A waveguide of width 5 with two bulges

x | 0 | 3 | 6 | 9 | 15 | 17
ceiling | 5 | 5 | 8 | 6 | 7 | 3
floor | 0 | −1 | 0 | 0 | −1 | −2

Two hard walls run straight between these heights, and level beyond them. Bound the eigenvalues λₙ of −∇² below the continuum.

Bounds are rounded outwards (lower ones down, upper ones up), and all levels with the potential V are rounded down. Gaps and percentages come from the printed numbers.

The continuum's edge is π²/25 = 0.3947842. A cross-section of width w costs at least V = π²/w², so the lowest level of −f″ + Vf is a lower bound. Trial states f(x) times the local transverse ground state instead see W = V + (π²(a² + ab + b²)/3 + (a − b)²/4)/w², where a and b are the floor's and ceiling's slopes. So every level of −f″ + Wf is an upper bound (Born–Huang).

x | w | a, b | Ww²
0 to 3 | 5 to 6 | −1/3, 0 | 28π²/27 + 1/36 = 10.26
3 to 6 | 6 to 8 | 1/3, 1 | 40π²/27 + 1/9 = 14.73
6 to 9 | 8 to 6 | 0, −2/3 | 31π²/27 + 1/9 = 11.44
9 to 15 | 6 to 8 | −1/6, 1/6 | 109π²/108 + 1/36 = 9.989
15 to 17 | 8 to 5 | −1/2, −2 | 11π²/4 + 9/16 = 27.70

At the energy edge − κ², the solution that decays on the left starts with f′/f = κ. By Sturm, a level lies lower exactly if f has a node or ends with f′/f < −κ. In unit steps, integrate with each step's least V at κ = 0.43, and with its largest W at κ = 0.31. The integration carries unrounded values.

to x | w there | least V | f′/f | largest W | f′/f
1 | 16/3 | 0.347 | 0.398 | 0.411 | 0.322
2 | 17/3 | 0.307 | 0.355 | 0.361 | 0.291
3 | 6 | 0.274 | 0.310 | 0.320 | 0.242
4 | 20/3 | 0.222 | 0.246 | 0.409 | 0.283
5 | 22/3 | 0.184 | 0.176 | 0.331 | 0.246
6 | 8 | 0.154 | 0.101 | 0.274 | 0.177
7 | 22/3 | 0.154 | 0.040 | 0.213 | 0.075
8 | 20/3 | 0.184 | 0.013 | 0.257 | 0.031
9 | 6 | 0.222 | 0.025 | 0.318 | 0.049
10 | 19/3 | 0.246 | 0.059 | 0.277 | 0.026
11 | 20/3 | 0.222 | 0.067 | 0.249 | −0.024
12 | 7 | 0.201 | 0.055 | 0.225 | −0.102
13 | 22/3 | 0.184 | 0.027 | 0.204 | −0.224
14 | 23/3 | 0.168 | −0.015 | 0.186 | −0.445
15 | 8 | 0.154 | −0.073 | 0.170 | −1.083
16 | 13/2 | 0.154 | −0.140 | 0.656 | −25.7
17 | 5 | 0.234 | −0.135 | 1.108 | node

The first ends above −0.43 with no node, so no level is below 0.2098. The second has a node, so λ₁ ≤ 0.2987. These and finer steps give these levels, where with V only the first is a bound:

step | levels with V | with W
1 | 0.2187, 0.2816, 0.39096 | 0.2915, 0.3847
1/4 | 0.2300, 0.2937 | 0.2764, 0.3679
1/32 | 0.2335, 0.2977 | 0.2722, 0.3632

Cutting off a lead 1.5 widths down with a Robin wall of coefficient κ leaves a tail that costs at least its threshold minus κ². So λₙ is at least the smaller of that and the cut region's n-th level, which finite elements bound by Lehmann–Goerisch. The same functions, with tails that decay at the rate κ, give upper bounds. Binding is the edge minus the upper bound.

n | κ | lower | upper | binding/edge | gap/binding
1 | 0.3707 | 0.257300 | 0.257302 | 34.8% | 0.0015%
2 | 0.2362 | 0.338940 | 0.338943 | 14.1% | 0.0054%

Neumann cuts at x = 0 and 17 leave level 3 at or above 0.4331, so exactly two levels lie below the edge. Of the binding energies of the first two, in steps of 1/32, V gives 117% and 174%, and W gives 89% and 57%.